Jaynes–Cummings–Hubbard model on the triangular tube at filling 1

Each site of the infinite triangular tube (three legs, joined by a triangle of rungs at every step) holds any number of photons a, and one two-level atom with lowering operator σ, so that n = a†a + σ†σ counts excitations. A site has 2 leg bonds and 2 rung bonds.
H = −Σ_leg K_ij − Σ_rung K_ij + Σ u_i, with K_ij = a_i†a_j + h.c. and u = −20(a†σ + σ†a).
Bound e, the lowest energy per site at mean density ⟨n⟩ = 1.

Bounds and percentage ranges are rounded outwards (lower ends down, upper ends up). Gaps and other percentages come from the printed numbers.

Anderson's bound writes H as a sum of overlapping cluster Hamiltonians h, each at least its lowest level. A chemical potential handles the density: replacing u by v = u + 13.5n shifts e by 13.5. Each h conserves N = Σ n, so small N can be diagonalized (levels at or near the minimum are rounded down, to certified floors). For the tail of large N, h is bounded by a sum of one-site floors, since ±K_ij ≤ n_i + n_j, and a tangent to the lower polariton, −20√n, gives u ≥ −15 − (20/3)n.
A leg bond has h = −K₁₂ + ¼(v₁ + v₂). On |σ, σ⟩, |a, σ⟩, |a, a⟩, |aσ, 0⟩, |a², 0⟩ (symmetrized) it is [27/4, −5√2, 0, 0, 0; −5√2, 27/4, −5√2, −1, 0; 0, −5√2, 27/4, 0, −2; 0, −1, 0, 27/4, −5√2; 0, 0, −2, −5√2, 27/4]. For N = 0…5 the lowest levels are 0, −2.15, −3.6979, −3.674, −3.254, −2.589. For whole n the floor is (17/24)n − 3.75 ≥ 0.7n − 3.75 on each end, so h ≥ 0.7N − 7.5, which is at least −3.3 from N = 6 on.
A rung bond has the same h as a leg bond.
So e ≥ −13.5 − 3.6979 − 3.6979 ≥ −20.896.

For the star of bonds around a site, let h be 0.68u + 10.78n at the centre, plus the mean of 0.16u + 3.1n − K over its 2 leg neighbours, plus the mean of 0.16u + 3.1n − K over its 2 rung neighbours. For N = 0…7 the lowest levels are 0, −2.948, −3.209, −3.391, −3.4877, −3.472, −3.093, −2.601, and none is below −2.034 from there to N = 22. For whole n the floor is (637/150)n − 10.2 ≥ 0.51n − 10.2 on the centre, (31/60)n − 1.2 ≥ 0.51n − 1.2 on each of 2 tips and (31/60)n − 1.2 ≥ 0.51n − 1.2 on each of 2 tips, so h ≥ 0.51N − 15, which is at least −3.27 from N = 23 on. The stars add up to H with u replaced by u + 16.98n, so e ≥ −16.98 − 3.4877 ≥ −20.468.

Trial states bound e from above. The best Gutzwiller product of one-site states that was found has probabilities P(0), P(1), … ≈ 0.070, 0.861, 0.067, 0.002, <0.001, … with |⟨a⟩| = 0.49 and |⟨σ⟩| = 0.30. From its unrounded amplitudes, on-site energy −19.162 and hopping −0.943 give e ≤ −20.105. Products of clusters of 2 sites, holding 1/2 of the leg bonds, give −20.136. A pair gas starts from n = 1 everywhere, each site in its lowest state, with energy −20. Exciting a bond to the normalized first-order correction to its two sites costs Δ = 200/17, with matrix element τ = 1.2127 on leg and rung bonds. Let ψ be the square root of a distribution that excites disjoint bonds with weight y² each, y = 0.097 and 0.096. As ψ ≥ 0 and no off-diagonal element of H is positive, other hops can be dropped, and a bond that is excited with probability w adds at most w(Δ − 2τ/y). The monomer–dimer recursion gives w ≥ 0.0088401 and 0.0086565. With 1 and 1 bonds per site that adds at most −0.2338, so e ≤ −20.233. Matrix-product states of bond dimension 2, 4, 8 and 12 give −20.195, −20.273, −20.305 and −20.321.

In the table, a cluster's bonds first have equal weights within a class, each with its share of its ends. Then each u, n and bond gets its own weight. The chemical potential is optimized for every entry. Sectors up to the listed N (lower for a row's smaller clusters) are certified one by one, on symmetric states, which hold the lowest level by Perron–Frobenius. A star's rim is the bonds among its tips. Gaps from the reweighted bounds to −20.321 are relative to T = 0.814, the size of the hopping energy in the matrix-product state.
clusters | sites | N ≤ | states in the largest sector | e ≥ (equal) | e ≥ (reweighted) | gap | seconds
bonds | 2, 2 | 18 | 37 | −20.896 | −20.896 | 71% | 0.2
pairs of adjacent bonds of one class | 3, 3 | 12 | 301 | −20.686 | −20.652 | 41% | 1
triangles + leg bonds | 3, 2 | 10 | 77 | −20.772 | −20.772 | 55% | 0.3
4-rings | 4 | 12 | 1186 | −20.571 | −20.571 | 31% | 0.3
stars | 5 | 23 | 102460 | −20.487 | −20.452 | 16% | 71
stars with their rims | 5 | 23 | 102460 | −20.504 | −20.452 | 16% | 91

Once averaged over the lattice's symmetries, a state has the same ⟨n⟩, ⟨u⟩ and ⟨K⟩ throughout each class, and reweighting exploits that. The optimum of the equally weighted stars with their rims has these uncertified averages:
part | averages | its best share of the class's u or K
α: 1 site of degree 4 | ⟨n⟩ = 1.00, ⟨u⟩ = −19.21 | 0.67
β: 2 sites of degree 1 | ⟨n⟩ = 1.00, ⟨u⟩ = −19.54 | 0.16
γ: 2 sites of degree 2 | ⟨n⟩ = 1.00, ⟨u⟩ = −19.40 | 0.17
2 leg bonds α–β | ⟨K⟩ = 0.59 | 1.00
2 rung bonds α–γ | ⟨K⟩ = 0.53 | 0.99
1 rung bond γ–γ | ⟨K⟩ = 0.63 | 0.01
After reweighting, ⟨u⟩ = −19.30 on sites, ⟨K⟩ = 0.57 on leg bonds and ⟨K⟩ = 0.57 on rung bonds. Leaving the weights of n, of u or of the bonds unoptimized gives −20.488, −20.499 or −20.482. With all weights free, also making equivalent sites agree on every P(n) up to n = 4 gives −20.451. At the reweighted optimum (−20.452) the 5-site cluster has N = 5, and P(n) ≈ 0.058, 0.885, 0.056, 0.001, <0.001, … on a site of degree 4, against 0.041, 0.918, 0.040, 0.001, <0.001, … in the matrix-product state. Thus −20.451 ≤ e ≤ −20.321, and the Gutzwiller bound is too high by 26% to 43% of T.

With the hopping scaled by s, using reweighted 4-rings:
s | e ≥ | Gutzwiller e ≤
1/4 | −20.032 | −20.000
1/2 | −20.131 | −20.000
3/4 | −20.307 | −20.000
5/4 | −20.928 | −20.428
3/2 | −21.367 | −20.874
2 | −22.434 | −21.971
As e is concave in s, the true hopping energy at s = 1 is at least (−21.367 + 20.321)/0.5 = −2.092 and at most (−20.321 + 20.032)/0.75 < −0.385.